The vertical singlet–triplet gap of dibenzo-p-dioxin, by partitioning

Dibenzo-p-dioxin, C₁₂H₈O₂, has the SMILES c1ccc2c(c1)Oc1ccccc1O2, whose order numbers its heavy atoms. It is held planar, with these (y, z) in Å and their images under y → −y and z → −z: C1 (0.70, 3.59), C3 (−1.40, 2.38), C4 (−0.70, 1.17), O7 (1.43, 0). Hydrogens lie on the outer bisectors, with C–H = 1.09 Å. Ĥ is the Coulomb Hamiltonian of 8 of its 16 valence π electrons (88 electrons in all are frozen) in 9 orbitals: π₅² π₆² π₇² π₈² of Hartree–Fock (RHF) in 6-31G, and the lowest 5 of the 6 virtual π combinations closest to the STO-3G space. Its rounded integrals define a finite-basis problem, not the continuum one. Energies are in mEh, with totals counted from E(RHF) = −608.546 Eh. The Fock levels are π₅ −357, π₆ −356, π₇ −329, π₈ −294 (14% each on O14 and O7), π₉ 194, π₁₀ 213, π₁₁ 220, π₁₂ 242 and π₁₃ 430. Percentages are uncertified weights of orbitals on atoms and, below, of vectors in excitations i → a of the RHF determinant (only the largest are listed). The active orbitals are then relaxed to minimize the mean energy of the two states below (CASSCF), and keep their names.

Bound G = E(triplet) − E(singlet) between the lowest states of each spin in these orbitals (labels in D₂h), from growing sets of perturbatively selected configurations. Bounds are rounded outwards. Widths are taken from the printed bounds; other table entries, intermediate steps and diagnostics use unrounded values.

As an exception, the bounds on G come from the printed bounds on the two energies. The Ritz bound U is rounded up.

Each set starts from the heaviest configuration in its spin's lowest state, as found by an untimed diagonalization. The kept configurations give a Ritz bound U, with residual r. Replacing Ĥ's block among the others by anything smaller gives a lower bound, as a small Schur complement. Two choices are a flat floor q, and a scaled diagonal U + κ(D − U), with D each configuration's mean energy. The best q and κ are found from that whole block, and proved by Cholesky factorizations. For small r, the scaled bound is usually about U − e₂/κ, where e₂ = Σr²/(D − U) is the second-order correction.

The singlet (1368 ¹Ag states) starts from RHF's occupations. Its largest second-order terms are 7.99 (π₆ π₇ → π₁₀ π₁₁), 7.37 (π₅ π₈ → π₉ π₁₂) and 4.95 (π₅ π₆ → π₉ π₁₀). With a residual norm of 228.54 and q = 168, the flat bound is 84.37 − √(83.63² + 228.54²) ≈ −159.0.
kept | ms | U | ‖r‖ | q | flat bound | e₂ | κ | scaled bound | state that limits κ
1 | 790 | 0.8 | 229 | 168 | −159.0 | 77.2 | 0.37 | −134.4 | 7.7% π₇ π₈ → π₉ π₁₀
7 | 720 | −16.7 | 216 | 169 | −173.9 | 67.2 | 0.41 | −143.4 | 27% π₈ → π₁₁
25 | 740 | −59.3 | 123 | 171 | −118.3 | 16.1 | 0.45 | −94.4 | 24% π₈ → π₁₁
90 | 750 | −73.2 | 76.0 | 186 | −196.5 | 4.32 | 0.50 | −83.1 | 21% π₈ → π₁₁
250 | 770 | −76.9 | 34.5 | 239 | −92.1 | 0.782 | 0.56 | −78.6 | 27% π₆ → π₉
617 | 1600 | −77.74 | 12.0 | 292 | −78.20 | 0.0854 | 0.68 | −77.88 | 14% π₅ → π₁₀
With 250 kept, the scaled bound is 0.77 under the uncertified −77.833, and the flat one 14. Plain U − e₂ is no bound: with 1 kept it gives −76.4, above that −77.833.

The triplet (1900 ³B₃g states) starts from π₈ → π₉. Left outside is a state that is 51% π₇ → π₁₀, too low for a useful κ. With a residual norm of 218.19 and q = 115, the flat bound is 159.08 − √(44.08² + 218.19²) ≈ −63.6.
kept | ms | U | ‖r‖ | q | flat bound | e₂ | κ | scaled bound | state that limits κ
1 | 960 | 203.2 | 218 | 115 | −63.6 | – | – | – | 51% π₇ → π₁₀
12 | 1600 | 157.3 | 205 | 228 | −47.2 | 63.9 | 0.28 | 8.3 | 55% π₆ → π₁₁
29 | 1700 | 128.9 | 174 | 311 | 5.2 | 39.3 | 0.35 | 32.4 | 8.8% π₇ π₈ → π₁₀ π₁₁
114 | 1600 | 96.1 | 93.6 | 335 | 55.0 | 8.27 | 0.42 | 73.8 | 12% π₇ π₈ → π₁₀ π₁₁
340 | 1600 | 88.2 | 51.4 | 424 | 78.7 | 2.02 | 0.55 | 84.1 | 19% π₅ π₇ → π₁₀²
857 | 3900 | 86.21 | 18.5 | 462 | 85.13 | 0.229 | 0.63 | 85.81 | 3.3% π₅ π₇ π₈² → π₁₀² π₁₂²
With 340 kept, the scaled bound is 1.9 under the uncertified 85.955, and the flat one 7.3. Plain U − e₂ is no bound: with 12 kept it gives 93.4, above that 85.955. Ignoring the signs outside the kept 340, as Gershgorin's discs do, would cut κ from 0.55 to −0.55.

Factorizations show that no other symmetry of either spin in this space falls below its bound. Row by row, with the better lower bound, G lies in [−64.4, 337.6], [25.0, 300.7], [91.7, 223.3], [147.0, 179.2], [161.0, 166.8] and [163.55, 164.09]. The last is [4.450, 4.466] eV, with a width of 0.33% of the uncertified |G| = 163.8 mEh. In this space the singlet is lower, as row 2 is the first to show.